A waveguide of width 3 with two bulges

x | 0 | 4 | 6 | 8 | 14 | 20
ceiling | 3 | 5 | 5 | 3 | 6 | 3
floor | 0 | 0 | 0 | 0 | 0 | 0

Two hard walls run straight between these heights, and level beyond them. Bound the eigenvalues λₙ of −∇² below the continuum.

Bounds are rounded outwards (lower ones down, upper ones up), and all levels with the potential V are rounded down. Gaps and percentages come from the printed numbers.

The continuum's edge is π²/9 = 1.096623. A cross-section of width w costs at least V = π²/w², so the lowest level of −f″ + Vf is a lower bound. Trial states f(x) times the local transverse ground state instead see W = V + (π²(a² + ab + b²)/3 + (a − b)²/4)/w², where a and b are the floor's and ceiling's slopes. So every level of −f″ + Wf is an upper bound (Born–Huang).

x | w | a, b | Ww²
0 to 4 | 3 to 5 | 0, 1/2 | 13π²/12 + 1/16 = 10.75
4 to 6 | 5 | 0, 0 | π² = 9.870
6 to 8 | 5 to 3 | 0, −1 | 4π²/3 + 1/4 = 13.41
8 to 14 | 3 to 6 | 0, 1/2 | 13π²/12 + 1/16 = 10.75
14 to 20 | 6 to 3 | 0, −1/2 | 13π²/12 + 1/16 = 10.75

At the energy edge − κ², the solution that decays on the left starts with f′/f = κ. By Sturm, a level lies lower exactly if f has a node or ends with f′/f < −κ. In unit steps, integrate with each step's least V at κ = 0.83, and with its largest W at κ = 0.75. The integration carries unrounded values.

to x | w there | least V | f′/f | largest W | f′/f
1 | 7/2 | 0.806 | 0.682 | 1.195 | 0.800
2 | 4 | 0.617 | 0.536 | 0.878 | 0.645
3 | 9/2 | 0.487 | 0.403 | 0.672 | 0.481
4 | 5 | 0.395 | 0.278 | 0.531 | 0.322
5 | 5 | 0.395 | 0.207 | 0.395 | 0.132
6 | 5 | 0.395 | 0.161 | 0.395 | −0.013
7 | 4 | 0.395 | 0.127 | 0.838 | 0.267
8 | 3 | 0.617 | 0.288 | 1.490 | 0.831
9 | 7/2 | 0.806 | 0.510 | 1.195 | 0.817
10 | 4 | 0.617 | 0.478 | 0.878 | 0.649
11 | 9/2 | 0.487 | 0.379 | 0.672 | 0.482
12 | 5 | 0.395 | 0.265 | 0.531 | 0.323
13 | 11/2 | 0.326 | 0.143 | 0.430 | 0.161
14 | 6 | 0.274 | 0.002 | 0.356 | −0.024
15 | 11/2 | 0.274 | −0.137 | 0.356 | −0.220
16 | 5 | 0.326 | −0.257 | 0.430 | −0.425
17 | 9/2 | 0.395 | −0.364 | 0.531 | −0.745
18 | 4 | 0.487 | −0.444 | 0.672 | −2.132
19 | 7/2 | 0.617 | −0.426 | 0.878 | node
20 | 3 | 0.806 | −0.118 | 1.195 | –

The first ends above −0.83 with no node, so no level is below 0.4077. The second has a node, so λ₁ ≤ 0.5342. These and finer steps give these levels, where with V only the first is a bound:

step | levels with V | with W
1 | 0.4101, 0.5265, 0.6733, 0.8377, 0.9814 | 0.5231, 0.6778, 0.8468, 1.095662
1/4 | 0.4344, 0.5584, 0.7148, 0.9012, 1.0231 | 0.4876, 0.6312, 0.7930, 1.0303, 1.09152
1/32 | 0.4423, 0.5686, 0.7278, 0.9211, 1.0361 | 0.4785, 0.6198, 0.7785, 1.0086, 1.0811

Cutting off a lead 1.5 widths down with a Robin wall of coefficient κ leaves a tail that costs at least its threshold minus κ². So λₙ is at least the smaller of that and the cut region's n-th level, which finite elements bound by Lehmann–Goerisch. The same functions, with tails that decay at the rate κ, give upper bounds. Binding is the edge minus the upper bound.

n | κ | lower | upper | binding/edge | gap/binding
1 | 0.7933 | 0.467022 | 0.467023 | 57.4% | 0.00016%
2 | 0.6999 | 0.606581 | 0.606583 | 44.7% | 0.00041%
3 | 0.5758 | 0.764939 | 0.764940 | 30.2% | 0.00030%
4 | 0.352 | 0.972657 | 0.972664 | 11.3% | 0.0056%
5 | 0.1951 | 1.05854 | 1.05855 | 3.47% | 0.026%

Neumann cuts at x = 0 and 20 leave level 6 at or above 1.271, so exactly five levels lie below the edge. Of the binding energies of the first five, in steps of 1/32, V gives 104%, 108%, 111%, 142% and 159%, and W gives 98%, 97%, 96%, 71% and 41%.